The transverse-field Ising model on a triangulated polyhedron with 10 vertices, at Γ = 1

With Pauli matrices on 10 sites, H = C − Γ Σ Xᵢ and C = Σ J ZᵢZⱼ over 24 bonds:
J = 1 on 1–2, 1–3, 1–4, 2–3, 2–4, 2–5, 2–9, 3–8, 4–8, 5–6, 5–9, 6–9, 7–8, 8–10
J = −1 on 3–4, 3–9, 4–5, 5–7, 5–8, 6–7, 6–10, 7–10, 8–9, 9–10
Bound the lowest energy E₀.

Bounds are rounded outwards (lower ones down, upper ones up), and the values g(b) are rounded down before they are summed. Errors come from the printed bounds.

C is least, −12, in 10 configurations, such as {1,2,8} down, which frustrates 1–2, 5–6, 5–8, 5–9, 6–9, 8–9. So −12 − 10×1 = −22 ≤ E₀ ≤ −12. Give each site half of its bonds' energy, of size at most ½Σ|J|. Xᵢ anticommutes with that, so E₀ ≥ −√(1² + 1.5²) − 3×√(1² + 2²) − 3×√(1² + 2.5²) − 3×√(1² + 3²) ≥ −26.076. That ignores frustration. Sharing out only 0.25C, and bounding the rest by C's minimum, E₀ ≥ −0.75×12 − √(1² + 0.375²) − 3×√(1² + 0.5²) − 3×√(1² + 0.625²) − 3×√(1² + 0.75²) ≥ −20.710.

No off-diagonal element is positive, so E₀ ≥ min Hψ/ψ over configurations, for any ψ > 0 (Barta). Take ψ = r^(C/2) with r = 0.736. If flipping site i raises C by 2bᵢ, then Hψ/ψ = Σ g(bᵢ) with g(b) = −b/2 − 0.736ᵇ, which is at least −3.159 at b = 6, −2.716 at 5, −2.294 at 4, −1.899 at 3, −1.542 at 2, −1.236 at 1, −1 at 0, −0.859 at −1, −0.847 at −2, −1.009 at −3, −1.408 at −4, −2.131 at −5, −3.292 at −6. The worst configuration at each value of C:
C | configurations | down spins of the worst | Hψ/ψ
−12 | 10 | {1,2,8} | 2g(5) + 2g(4) + g(3) + g(2) + g(1) + 3g(0) ≥ −17.697
−10 | 16 | {2,8} | g(5) + 2g(4) + 2g(3) + g(2) + 3g(0) + g(−1) ≥ −16.503
−8 | 48 | {1,2,5,8,9} | g(6) + g(4) + 2g(3) + 2g(2) + g(1) + g(−1) + 2g(−2) ≥ −16.124
−6 | 82 | {1,8} | 2g(4) + 3g(3) + g(2) + g(0) + 2g(−2) + g(−3) ≥ −15.53
−4 | 120 | {1,2,7,8} | 2g(5) + g(3) + g(2) + g(1) + 2g(0) + 2g(−2) + g(−4) ≥ −15.211
−2 | 166 | {1,2,3,8} | 2g(4) + g(3) + g(1) + 3g(0) + g(−1) + g(−2) + g(−5) ≥ −14.56
0 | 162 | {1,2,5,6,8,9} | g(6) + 2g(3) + g(1) + 2g(0) + g(−1) + 3g(−4) ≥ −15.276
2 | 156 | {1,5,9} | g(4) + g(3) + g(1) + 2g(0) + 2g(−1) + 2g(−2) + g(−6) ≥ −14.133
4 | 114 | {1,2,5,9} | g(4) + 3g(1) + 2g(0) + g(−1) + 2g(−4) + g(−6) ≥ −14.969
6 | 68 | {2,5,9} | g(4) + g(1) + 2g(0) + 3g(−1) + 2g(−4) + g(−6) ≥ −14.215
8 | 44 | {3,4,7,8} | g(2) + 3g(1) + g(−1) + g(−2) + 3g(−4) + g(−6) ≥ −14.472
10 | 18 | {1,5,6,9} | g(3) + g(1) + 2g(−1) + 2g(−2) + 3g(−4) + g(−6) ≥ −14.063
12 | 12 | {1,2,5,6,9} | 3g(1) + g(−1) + 2g(−2) + g(−4) + 3g(−6) ≥ −17.545
14 | 6 | {2,5,6,9} | g(1) + 3g(−1) + 2g(−2) + g(−4) + 3g(−6) ≥ −16.791
16 | 2 | {5,6,9} | g(−1) + 2g(−2) + 3g(−3) + 3g(−4) + g(−6) ≥ −13.096
So Barta's bound is E₀ ≥ −17.697.

The eigenvector certifies −15.64855 ≤ E₀ ≤ −15.64854. It has mean X ≈ 0.55, and weight ≈ 0.58 on the 10 minima of C. Optimized Barta and Rayleigh bounds, with sizes counted after symmetry, and errors from that upper end relative to the 3.64854 that it gains below −12:
  log ψ ∝ C (1 parameter): −17.687 (56%) and −15.204 (12%)
  a weight per bond (14 parameters, 0.1 s): −16.191 (15%) and −15.464 (5.1%)
  + ZᵢZⱼ at distance 2 (25 parameters): −16.015 (10%) and −15.597 (1.4%)
  + all ZᵢZⱼ (27 parameters): −16.000 (9.6%) and −15.602 (1.3%)
  + any function of each bᵢ (46 parameters, 0.4 s): −15.754 (2.9%) and −15.632 (0.45%)
Minimizing ⟨H⟩ subject only to ⟨O†O⟩ ≥ 0 needs no enumeration. It gives −16.444 (22%; 88 moments) with O spanned by 1 and single Paulis, −16.373 (20%; 268 moments) with bond ZZ too and −15.680 (0.86%; 2057 moments, 4 s) with all bond strings.

The two simple lower bounds at other fields, each retuned, with wC shared out among the sites and the rest bounded by C's minimum:
Γ | w | anticommutation ≥ | r | Barta ≥ | E₀ ≤
0.25 | 0.05 | −14.19 | 0.58 | −13.12 | −12.55
3 | 0.7 | −38.12 | 0.8653 | −34.07 | −31.93
10 | 1 | −102.96 | 0.9526 | −101.41 | −100.58